Bosons with frustrated hopping on the breathing pyrochlore lattice at filling 1/2

Each site of the infinite breathing pyrochlore lattice (up and down tetrahedra share corners) holds any number of bosons, n = b†b. A site has 3 up bonds and 3 down bonds.
H = Σ_up K_ij + ¼ Σ_down K_ij + Σ u_i, with K_ij = b_i†b_j + h.c. and u = 15n(n − 1).
Bound e, the lowest energy per site at mean density ⟨n⟩ = 1/2.

Bounds and percentage ranges are rounded outwards (lower ends down, upper ends up). Gaps and other percentages come from the printed numbers.

Anderson's bound writes H as a sum of overlapping cluster Hamiltonians h, each at least its lowest level. Single bonds need no chemical potential here. Each h conserves N = Σ n, so small N can be diagonalized (levels at or near the minimum are rounded down, to certified floors). For the tail of large N, h is bounded by a sum of one-site floors, since ±K_ij ≤ n_i + n_j.
An up bond has h = K₁₂ + (4/15)(u₁ + u₂). On |0, 2⟩, |1, 1⟩, |2, 0⟩ it is [8, √2, 0; √2, 0, √2; 0, √2, 8]. For N = 0…2 the lowest levels are 0, −1.0001, −0.472. For whole n the floor is 4n² − 5n ≥ 8n − 10 on each end, so h ≥ 8N − 20, which is at least 4 from N = 3 on.
A down bond has 1/4 times the h of an up bond.
So e ≥ 3/2 × (−1.0001) + 3/2 × (−0.2501) ≥ −1.876.

Trial states bound e from above. The best Gutzwiller product of one-site states that was found has probabilities P(0), P(1), … ≈ 0.501, 0.499, <0.001, … with |⟨b⟩| = 0.52; its phases are optimized over a 4-site cell. From its unrounded amplitudes, on-site energy 0.0135 and hopping −0.3393 give e ≤ −0.325. Products of clusters of 2 sites, holding 1/3 of the up bonds, give −0.499. Those of 3 sites, holding 1/2 of the up bonds and 1/6 of the down bonds, give −0.421. Those of 4 sites, holding all the up bonds, give −0.499.

In the table, a cluster's bonds first have equal weights within a class, each with its share of its ends. Then each u, n and bond gets its own weight. The chemical potential is optimized for every entry. Sectors up to the listed N are certified one by one. A 4-clique is four mutually bonded sites. Gaps from the reweighted bounds to −0.499 are relative to T = 0.500, the size of the hopping energy in the cluster product.
clusters | sites | N ≤ | states in the largest sector | e ≥ (equal) | e ≥ (reweighted) | gap | seconds
bonds | 2, 2 | 24 | 25 | −1.876 | −1.876 | 275% | 0.3
pairs of adjacent bonds of one class | 3, 3 | 5 | 21 | −1.432 | −1.432 | 187% | 0.1
triangles | 3, 3 | 5 | 21 | −0.662 | −0.662 | 33% | 0.1
4-cliques | 4, 4 | 6 | 84 | −0.626 | −0.626 | 25% | 0.2

For the 4-cliques, leaving the weights of n or of u unoptimized gives −0.626 or −0.626. With all weights free, also making equivalent sites agree on every P(n) up to n = 4 adds nothing visible. Thus −0.626 ≤ e ≤ −0.499, and the Gutzwiller bound is too high by 34% to 61% of T.

With the hopping scaled by s, using reweighted 4-cliques:
s | e ≥ | Gutzwiller e ≤ | its largest |⟨b⟩|
1/4 | −0.157 | −0.078 | 0.51
1/2 | −0.313 | −0.159 | 0.51
3/4 | −0.469 | −0.241 | 0.52
5/4 | −0.782 | −0.411 | 0.53
3/2 | −0.938 | −0.498 | 0.53
2 | −1.251 | −0.678 | 0.54
As e is concave in s, the true hopping energy at s = 1 is at least (−1.251 + 0.499)/1 = −0.752 and at most (−0.499 + 0.157)/0.75 = −0.456.